Lowest level of a quantum-well structure with 200 meV barriers

In this cross-section the outer rectangles reach to infinity. The inner columns are 5, 4 and 6 nm wide, and the inner rows, from the top, 3 and 4 nm high.

  1    2   [3]   4    5
  6   [7]  [8]  [9]  10
 11  [12]  13  [14] [15]
 16   17   18   19   20

Brackets mark the well material, with V = 0 and effective mass m = 0.1. Elsewhere V = 200 meV and m = 0.1. Bound the lowest level E of −∇·c∇ + V in the plane, where c = (38.1/m) meV·nm², and its binding energy below the continuum of the quantum wells. Then bound the probabilities of some well-occupied rectangles.

Bounds, including those on the binding energy and probabilities, are rounded outwards (lower ones down, upper ones up). Gaps, binding energies and the probabilities' ranges come from the printed bounds.

In meV and nm, c = 381.0 throughout. Motion along any one column or row costs at least that line's one-dimensional lowest level ε.

line | well widths | ε ≥
column 1, 6, 11, 16 | no well | 200
column 2, 7, 12, 17 | 7 nm | 38.6
column 3, 8, 13, 18 | unbounded | 0
column 4, 9, 14, 19 | 7 nm | 38.6
column 5, 10, 15, 20 | 4 nm | 77.2
row 1, 2, 3, 4, 5 | 4 nm | 77.2
row 6, 7, 8, 9, 10 | 15 nm | 11.8
row 11, 12, 13, 14, 15 | 5 nm and unbounded | 0
row 16, 17, 18, 19, 20 | no well | 200

The outermost lines put the continuum's edge between 77.212 and 77.213. With ε as the potential along the other axis, and c throughout, the adiabatic bound is E ≥ 30.7 by columns and 36.7 by rows. Hard walls around a 6×7 nm rectangle give E ≤ 381.0×85π²/1764 ≤ 181.2, too high to show binding.

Hersch's method gives each shared border its own number p, and adds p∫ψ² over that border to the energy on one side and −p∫ψ² on the other, which changes nothing in total. Each rectangle then separates into intervals with these Robin coefficients at their ends (c∂ψ/∂n + pψ = 0), and E is at least the lowest rectangle's level. The table gives each interval's two coefficients and its ground state, with rounded constants and coordinates measured within the rectangle, and adds up the exact levels, each rounded down.

rectangle | x ends: ground state | y ends: ground state | level ≥
1 | (open, −145): exp(0.381x) | (−180, open): exp(−0.472y) | 200 − 55.2 − 85.1 = 59.7
2 | (145, −195): cosh(0.513x + 0.96) | (−125, open): exp(−0.328y) | 200 − 100.2 − 41.1 = 58.7
3 | (195, 155): cos(0.416x − 0.89) | (−55, open): exp(−0.144y) | 65.8 − 8.0 = 57.8
4 | (−155, 95): cosh(0.408(6−x) + 0.71) | (−170, open): exp(−0.446y) | 200 − 63.6 − 75.9 = 60.5
5 | (−95, open): exp(−0.249x) | (−210, open): exp(−0.551y) | 200 − 23.7 − 115.8 = 60.5
6 | (open, −260): exp(0.682x) | (−10, 180): sin(0.304(3−y) + 0.57) | 200 − 177.5 + 35.2 = 57.7
7 | (260, −35): sin(0.165x + 0.24) | (45, 125): cos(0.355y − 0.32) | 10.3 + 48.1 = 58.4
8 | (35, −25): sin(0.0227x + 0.24) | (155, 55): cos(0.388y − 0.81) | 0.1 + 57.4 = 57.5
9 | (25, 155): sin(0.225(6−x) + 0.51) | (0, 170): cos(0.317y) | 19.2 + 38.3 = 57.5
10 | (−155, open): exp(−0.407x) | (−175, 210): sinh(0.453(3−y) + 1.2) | 200 − 63.1 − 78.4 = 58.5
11 | (open, −255): exp(0.669x) | (175, 10): sin(0.279y + 0.55) | 200 − 170.7 + 29.7 = 59.0
12 | (255, 95): sin(0.344x + 0.48) | (260, −45): sin(0.184y + 0.26) | 45.1 + 12.9 = 58.0
13 | (−95, −145): cosh(0.455x − 0.61) | (155, −155): exp(0.407y) | 200 − 79.1 − 63.1 = 57.8
14 | (145, 75): cos(0.266x − 0.96) | (250, 0): cos(0.289(4−y)) | 26.9 + 31.8 = 58.7
15 | (−75, open): exp(−0.197x) | (225, 175): cos(0.436y − 0.93) | −14.8 + 72.5 = 57.7
16 | (open, −150): exp(0.394x) | (open, −175): exp(0.459y) | 200 − 59.1 − 80.4 = 60.5
17 | (150, 80): cos(0.304x − 0.91) | (open, −260): exp(0.682y) | 200 + 35.1 − 177.5 = 57.6
18 | (−80, −145): cosh(0.446x − 0.51) | (open, −155): exp(0.407y) | 200 − 75.7 − 63.1 = 61.2
19 | (145, 45): sin(0.243x + 0.57) | (open, −250): exp(0.656y) | 200 + 22.4 − 164.1 = 58.3
20 | (−45, open): exp(−0.118x) | (open, −225): exp(0.591y) | 200 − 5.4 − 132.9 = 61.7

Hence E ≥ 57.5, set by rectangles 8 and 9. Subdividing tightens this. Each row below uses the optimal p on its grid for the lower bound, and Rayleigh–Ritz with piecewise biquadratic functions for the upper one. Those end in exponential tails.

parts per inner side | per open side | numbers p | lower | upper | gap/binding | time
1 | 1 | 31 | 58.23 | 64.24 | 38% | 8 ms
2 | 2 | 142 | 60.34 | 61.55 | 7.6% | 30 ms
4 | 4 | 604 | 61.02 | 61.32 | 1.9% | 60 ms
8 | 8 | 2488 | 61.227 | 61.304 | 0.48% | 0.3 s
16 | 17 | 10676 | 61.282 | 61.302 | 0.13% | 1.7 s

It binds by 15.910 to 15.931 meV (the table divides by the first), where the adiabatic bound allows 40.6 and the certificate 19.8.

Add a potential ±v where the ground state has probability P. As a trial state it gives E(±v) ≤ E ± vP, so with E ≤ 61.302, Hersch's lower bounds on E(+v) and E(−v) confine P.

place | v | E(+v) ≥ | E(−v) ≥ | proved range of P | best trial state
14 | 5 | 62.381 | 59.922 | 21.5% to 27.6% | 24.6%
9 | 5 | 62.189 | 60.196 | 17.7% to 22.2% | 19.9%
8 | 5 | 61.847 | 60.558 | 10.9% to 14.9% | 12.9%
3 | 5 | 61.781 | 60.554 | 9.5% to 15.0% | 12.1%
the barrier | 5 | 61.873 | 60.566 | 11.4% to 14.8% | 13.1%